Building Bazley's bound for ¹A₁, ³T₂ and ¹T₂ in two electrons on four charges 1/2 (regular tetrahedron, R = 3 bohr)

Two electrons move in the continuum around fixed point charges: X(1), X(2), X(3) and X(4) form a regular tetrahedron of edge R, where R = 3. In atomic units Ĥ = h₁ + h₂ + 1/r₁₂, with h = −∇²/2 − (1/2)/r_X(1) − (1/2)/r_X(2) − (1/2)/r_X(3) − (1/2)/r_X(4). Energies omit the Coulomb energy among the centres, 6·(1/4)/3 = 0.5. The point group is Td, with X(1) at (1.06, 1.06, 1.06), X(2) at (−1.06, −1.06, 1.06), X(3) at (1.06, −1.06, −1.06) and X(4) at (−1.06, 1.06, −1.06). In each of the sectors ¹A₁ (totally symmetric), ³T₂ (transforming like z) and ¹T₂, the levels are E₀ ≤ E₁ ≤ …, with each multiplet counted once. Which configurations carry the lower bound on E₀?

Bounds are rounded outwards (lower ones down, upper ones up). Gaps and percentages come from the printed numbers.

The states of h below −0.106 are counted by the eigenvalues above 1 of its Birman–Schwinger kernel. Expanding that in 1540 Sturmians, with a bound on the rest, shows that eigenvalue number 30 is at most 0.932, so there are only 29: 4×a₁ + 6×t₂ + 2×e + t₁. Gaussian orbitals |i⟩ approximate those, and 2×a₁ + 2×t₂ + e more, marked °, allow for correlation. Bounds on their residuals prove h ≥ Σ eᵢ|i⟩⟨i| − 0.106(1 − P), where P projects on all 39. These are the main ones used below, with their radius about the centre of charge and their e:

orbital | √⟨r²⟩ | e
1a₁ | 2.27 | −0.7126
1t₂ | 3.32 | −0.4309
2a₁ | 5.58 | −0.2849
2t₂ | 5.66 | −0.2254
1e | 5.9 | −0.2158
3t₂ | 7.6 | −0.1959
3a₁ | 11 | −0.1512
4t₂ | 11 | −0.1272
5a₁° | 6.9 | −0.0658
8t₂° | 6.6 | −0.0054

Without repulsion a configuration has its bare energy, the sum of its e. A state with an electron outside P is only known to lie above −0.7126 − 0.106 = −0.8186, a ceiling on every bound from these orbitals. Bazley's projection restores part of the repulsion: by Cauchy–Schwarz, 1/r₁₂ is at least the operator that is (Q r₁₂ Q)⁻¹ on a set Q of configurations and 0 elsewhere, so that replacement lowers every level. A bound is set either by an eigenvalue of the matrix inside Q or by something left outside. Q starts from the lowest configuration. Each later step adds the lowest one outside if that holds the bound down, and otherwise the one that gains most at that step. The first few give a certificate: with their bare energies D on a diagonal and a rounded matrix M ≥ Q r₁₂ Q, completing squares in D + M⁻¹ − x leaves as many negative ones as there are eigenvalues below x. That is done with the exact M⁻¹ and shown rounded, without terms under 0.0005, and rounding M and x can leave it a little below the table's row for the same configurations. The conclusions use each table's last row, and not these short certificates.

¹A₁ has 6·7/2 (a₁⊗a₁) + 8·9/2 (t₂⊗t₂) + 3·4/2 (e⊗e) + 1·2/2 (t₁⊗t₁) = 64 configurations. From above, 64 correlated Gaussians give −1.0566, which leaves 0.3686 to recover from bare (1a₁)².

added to Q | its bare energy | bound set by | E₀ ≥ | recovered
(1a₁)² | −0.7126 − 0.7126 = −1.4252 | Q's matrix | −1.0851 | 92.3%
(1t₂)² | −0.4309 − 0.4309 = −0.8618 | Q's matrix | −1.0765 | 94.6%
1a₁ 2a₁ | −0.7126 − 0.2849 = −0.9975 | Q's matrix | −1.0733 | 95.5%
1a₁ 5a₁° | −0.7126 − 0.0658 = −0.7784 | Q's matrix | −1.0713 | 96.0%
1a₁ 3a₁ | −0.7126 − 0.1512 = −0.8638 | Q's matrix | −1.0696 | 96.5%
1t₂ 8t₂° | −0.4309 − 0.0054 = −0.4363 | Q's matrix | −1.0684 | 96.8%
1t₂ 3t₂ | −0.4309 − 0.1959 = −0.6268 | Q's matrix | −1.0669 | 97.2%
all 64 |  | Q's matrix | −1.0624 | 98.4%

For the first three, with x = −1.076:

rows of M | rows of M⁻¹, to four decimals | diagonal of D + M⁻¹ − x
2.95  −0.79  −0.77 | 0.3669  0.0632  0.0423 | 0.0177
−0.79  4.08  0.76 | 0.0632  0.2624  −0.0272 | 0.4766
−0.77  0.76  5.55 | 0.0423  −0.0272  0.1898 | 0.2683

The quadratic form is about 0.477(v₂ + 0.133v₁ − 0.057v₃)² + 0.267(v₃ + 0.172v₁)² + 0.0015v₁². Outside Q nothing is below 1a₁ 3a₁ at −0.8638, so E₀ ≥ −1.076, against the table's −1.0733.

³T₂ has 6·8 (a₁⊗t₂) + 8·7/2 (t₂⊗t₂) + 8·3 (t₂⊗e) + 8·1 (t₂⊗t₁) + 3·1 (e⊗t₁) = 111 configurations. From above, 128 correlated Gaussians give −0.8914, which leaves 0.2521 to recover from bare 1a₁ 1t₂.

added to Q | its bare energy | bound set by | E₀ ≥ | recovered
1a₁ 1t₂ | −0.7126 − 0.4309 = −1.1435 | 1a₁ 2t₂ | −0.9380 | 81.5%
1a₁ 2t₂ | −0.7126 − 0.2254 = −0.9380 | 1a₁ 3t₂ | −0.9085 | 93.2%
1a₁ 3t₂ | −0.7126 − 0.1959 = −0.9085 | Q's matrix | −0.9038 | 95.1%
1t₂ 2a₁ | −0.4309 − 0.2849 = −0.7158 | Q's matrix | −0.9011 | 96.2%
1t₂ 2t₂ | −0.4309 − 0.2254 = −0.6563 | Q's matrix | −0.9000 | 96.6%
1t₂ 5a₁° | −0.4309 − 0.0658 = −0.4967 | Q's matrix | −0.8992 | 96.9%
1t₂ 3a₁ | −0.4309 − 0.1512 = −0.5821 | Q's matrix | −0.8984 | 97.2%
all 111 |  | Q's matrix | −0.8932 | 99.3%

For the first four, with x = −0.903:

rows of M | rows of M⁻¹, to four decimals | diagonal of D + M⁻¹ − x
4.18  −0.23  −0.72  −0.75 | 0.2485  0.0079  0.0221  0.0278 | 0.0080
−0.23  5.70  0.31  0.18 | 0.0079  0.1762  −0.0063  −0.0037 | 0.1412
−0.72  0.31  7.47  0.42 | 0.0221  −0.0063  0.1366  −0.0063 | 0.1311
−0.75  0.18  0.42  6.32 | 0.0278  −0.0037  −0.0063  0.1620 | 0.3492

The quadratic form is about 0.349(v₄ + 0.080v₁ − 0.010v₂ − 0.018v₃)² + 0.141(v₂ + 0.058v₁ − 0.045v₃)² + 0.131(v₃ + 0.175v₁)² + 0.0012v₁². Outside Q nothing is below 1a₁ 4t₂ at −0.8398, so E₀ ≥ −0.903, against the table's −0.9011.

¹T₂ has 6·8 (a₁⊗t₂) + 8·9/2 (t₂⊗t₂) + 8·3 (t₂⊗e) + 8·1 (t₂⊗t₁) + 3·1 (e⊗t₁) + 1·2/2 (t₁⊗t₁) = 120 configurations. From above, 128 correlated Gaussians give −0.8345, which leaves 0.3090 to recover from bare 1a₁ 1t₂.

added to Q | its bare energy | bound set by | E₀ ≥ | recovered
1a₁ 1t₂ | −0.7126 − 0.4309 = −1.1435 | 1a₁ 2t₂ | −0.9380 | 66.5%
1a₁ 2t₂ | −0.7126 − 0.2254 = −0.9380 | 1a₁ 3t₂ | −0.9085 | 76.1%
1a₁ 3t₂ | −0.7126 − 0.1959 = −0.9085 | (1t₂)² | −0.8618 | 91.2%
(1t₂)² | −0.4309 − 0.4309 = −0.8618 | Q's matrix | −0.8459 | 96.3%
1t₂ 2t₂ | −0.4309 − 0.2254 = −0.6563 | Q's matrix | −0.8436 | 97.1%
1t₂ 1e | −0.4309 − 0.2158 = −0.6467 | Q's matrix | −0.8421 | 97.5%
1a₁ 8t₂° | −0.7126 − 0.0054 = −0.7180 | Q's matrix | −0.8414 | 97.8%
all 120 |  | Q's matrix | −0.8379 | 98.9%

For the first five, with x = −0.846:

rows of M | rows of M⁻¹, to four decimals | diagonal of D + M⁻¹ − x
3.27  −0.23  −0.90  −0.32  −0.56 | 0.3249  0.0127  0.0369  0.0284  0.0309 | 0.0274
−0.23  5.66  0.32  −0.72  0.37 | 0.0127  0.1820  −0.0068  0.0311  −0.0075 | 0.0900
−0.90  0.32  7.41  0.18  0.31 | 0.0369  −0.0068  0.1400  −0.0047  −0.0039 | 0.0775
−0.32  −0.72  0.18  4.27  −0.48 | 0.0284  0.0311  −0.0047  0.2441  0.0212 | 0.2283
−0.56  0.37  0.31  −0.48  5.80 | 0.0309  −0.0075  −0.0039  0.0212  0.1778 | 0.3675

The quadratic form is about 0.368(v₅ + 0.084v₁ − 0.020v₂ − 0.011v₃ + 0.058v₄)² + 0.227(v₄ + 0.117v₁ + 0.139v₂ − 0.020v₃)² + 0.0855(v₂ + 0.113v₁ − 0.073v₃)² + 0.0769(v₃ + 0.500v₁)² + 0.0014v₁². Outside Q nothing is below 1a₁ 4t₂ at −0.8398, so E₀ ≥ −0.846, against the table's −0.8436.

Taking out of the full Q every configuration with an orbital of one symmetry lowers the bounds by:

orbitals | ¹A₁ | ³T₂ | ¹T₂
a₁ | 0.3628 (to bare (1a₁)²) | 0.2503 (to bare 1a₁ 1t₂) | 0.3056 (to bare 1a₁ 1t₂)
t₂ | 0.0131 | 0.2503 (to bare 1a₁ 1t₂) | 0.3056 (to bare 1a₁ 1t₂)
e | 0.0004 | 0.0017 | 0.0025
t₁ | under 0.0001 | under 0.0001 | 0.0001

The full bounds took 15 s. In the vector that attains each (uncertified), the slack comes from the projected repulsion and from replacing h by e. Those two parts reach from the unrounded bound up to that vector's own true energy, and so need not add up to the gap to the Gaussians' upper bound. That gap is also given relative to the ionization energy (the ion's ground energy, from a separate trial function, less this level's upper bound: −0.713 + 1.056 = 0.343 for ¹A₁, −0.713 + 0.891 = 0.178 for ³T₂, −0.713 + 0.834 = 0.121 for ¹T₂).

sector | leading weights | true − projected repulsion | ⟨h₁ + h₂⟩ − bare | gap
¹A₁ | (1a₁)² 0.909, 1a₁ 2a₁ 0.050, (1t₂)² 0.028 | 0.3239 − 0.3170 = 0.0069 | 0.0009 | 0.0058 (1.7%)
³T₂ | 1a₁ 1t₂ 0.926, 1a₁ 3t₂ 0.044, 1t₂ 2a₁ 0.010 | 0.2293 − 0.2279 = 0.0014 | 0.0008 | 0.0018 (1.0%)
¹T₂ | 1a₁ 1t₂ 0.691, 1a₁ 3t₂ 0.256, 1a₁ 2t₂ 0.022 | 0.2322 − 0.2280 = 0.0042 | 0.0009 | 0.0034 (2.8%)